The vertical singlet–triplet gap of aniline, by partitioning

Aniline, C₆H₇N, is the planar ring C(NH₂)–CH–CH–CH–CH–CH, numbered 1 to 6 in that order, with N7 on C1. The ring atoms lie on a circle in the yz plane, with z pointing from its centre to C1 and numbers increasing from +z towards +y, and outside bonds are radial (120° angles within substituents). Its bonds, and their symmetric copies, are C1–C2 = 1.41, C2–C3 = 1.39, C3–C4 = 1.40, C1–N7 = 1.38, N–H = 1.01 and C–H = 1.09 Å. Ĥ is the Coulomb Hamiltonian of 8 π electrons (42 more are frozen) in 7 orbitals: π₁² π₂² π₃² π₄² of Hartree–Fock (RHF) in cc-pVDZ, and the 3 virtual π combinations closest to the STO-3G space. Its rounded integrals define a finite-basis problem, not the continuum one. Energies are in mEh, with totals counted from E(RHF) = −285.754 Eh. The Fock levels are π₁ −527 (30% on N7), π₂ −437 (40% on N7), π₃ −332 (27% each on C2 and C6), π₄ −277 (29% on C4), π₅ 250 (27% each on C3 and C5), π₆ 265 (36% on C1) and π₇ 479 (19% on C1). Percentages are uncertified weights of orbitals on atoms and, below, of vectors in excitations i → a of the RHF determinant (only the largest are listed). The active orbitals are then relaxed to minimize the mean energy of the two states below (CASSCF), and keep their names.

Bound G = E(triplet) − E(singlet) between the lowest states of each spin in these orbitals (labels in C₂v), from growing sets of perturbatively selected configurations. Bounds are rounded outwards. Widths are taken from the printed bounds; other table entries, intermediate steps and diagnostics use unrounded values.

As an exception, the bounds on G come from the printed bounds on the two energies. The Ritz bound U is rounded up.

Each set starts from the heaviest configuration in its spin's lowest state, as found by an untimed diagonalization. The kept configurations give a Ritz bound U, with residual r. Replacing Ĥ's block among the others by anything smaller gives a lower bound, as a small Schur complement. Two choices are a flat floor q, and a scaled diagonal U + κ(D − U), with D each configuration's mean energy. The best q and κ are found from that whole block, and proved by Cholesky factorizations. For small r, the scaled bound is usually about U − e₂/κ, where e₂ = Σr²/(D − U) is the second-order correction.

The singlet (260 ¹A₁ states) starts from RHF's occupations. Its largest second-order terms are 14.4 (π₃ π₄ → π₅ π₆), 10.6 (π₃² → π₅²) and 8.06 (π₄² → π₆²). With a residual norm of 218.15 and q = 205, the flat bound is 103.61 − √(101.39² + 218.15²) ≈ −137.0.
kept | ms | U | ‖r‖ | q | flat bound | e₂ | κ | scaled bound | state that limits κ
1 | 16 | 2.3 | 218 | 205 | −137.0 | 65.8 | 0.34 | −123.2 | 14% π₄² → π₆²
4 | 14 | −20.6 | 193 | 216 | −135.9 | 41.4 | 0.38 | −110.7 | 24% π₄² → π₆²
12 | 13 | −43.0 | 151 | 217 | −120.0 | 21.6 | 0.48 | −86.5 | 6.8% π₁ π₂ → π₆²
28 | 14 | −57.5 | 110 | 243 | −104.7 | 9.45 | 0.54 | −77.0 | 9.7% π₁ π₂ → π₅²
62 | 17 | −65.6 | 58.6 | 472 | −73.4 | 2.16 | 0.60 | −69.8 | 6.4% π₁ π₂² π₄ → π₅² π₆²
120 | 24 | −67.6 | 32.9 | 693 | −69.3 | 0.617 | 0.67 | −68.7 | 11% π₁ π₂² π₄ → π₅² π₆²
With 62 kept, the scaled bound is 1.4 under the uncertified −68.388, and the flat one 5.0. Plain U − e₂ is no bound: with 1 kept it gives −63.5, above that −68.388.

The triplet (290 ³A₁ states) starts from π₄ → π₆. Left outside is a state that is 85% π₃ → π₅, too low for a useful κ. With a residual norm of 220.73 and q = 101, the flat bound is 136.62 − √(35.62² + 220.73²) ≈ −87.0.
kept | ms | U | ‖r‖ | q | flat bound | e₂ | κ | scaled bound | state that limits κ
1 | 9 | 172.3 | 221 | 101 | −87.0 | – | – | – | 85% π₃ → π₅
4 | 17 | 146.0 | 216 | 246 | −27.7 | 67.8 | 0.24 | −2.6 | 32% π₃ π₄ → π₅ π₆
11 | 16 | 114.2 | 175 | 253 | −9.4 | 32.3 | 0.31 | 31.9 | 34% π₃ π₄ → π₅ π₆
32 | 17 | 100.5 | 146 | 322 | 15.4 | 22.2 | 0.47 | 52.4 | 30% π₁ → π₆
66 | 20 | 82.6 | 103 | 686 | 63.3 | 8.27 | 0.58 | 67.2 | 9.1% π₁ π₂ → π₅²
130 | 30 | 74.3 | 49.5 | 847 | 70.7 | 1.50 | 0.66 | 71.7 | 12% π₁² π₂ π₄ → π₅² π₆²
With 66 kept, the scaled bound is 5.3 under the uncertified 72.452, and the flat one 9.2. Plain U − e₂ is no bound: with 4 kept it gives 78.2, above that 72.452. Ignoring the signs outside the kept 66, as Gershgorin's discs do, would cut κ from 0.58 to −0.35.

Factorizations show that no other symmetry of either spin in this space falls below its bound. Row by row, with the better lower bound, G lies in [−89.3, 295.5], [18.0, 256.7], [74.9, 200.7], [109.9, 177.5], [132.8, 152.4] and [139.3, 143.0]. The last is [3.79, 3.90] eV, with a width of 2.6% of the uncertified |G| = 140.8 mEh. In this space the singlet is lower, as row 2 is the first to show.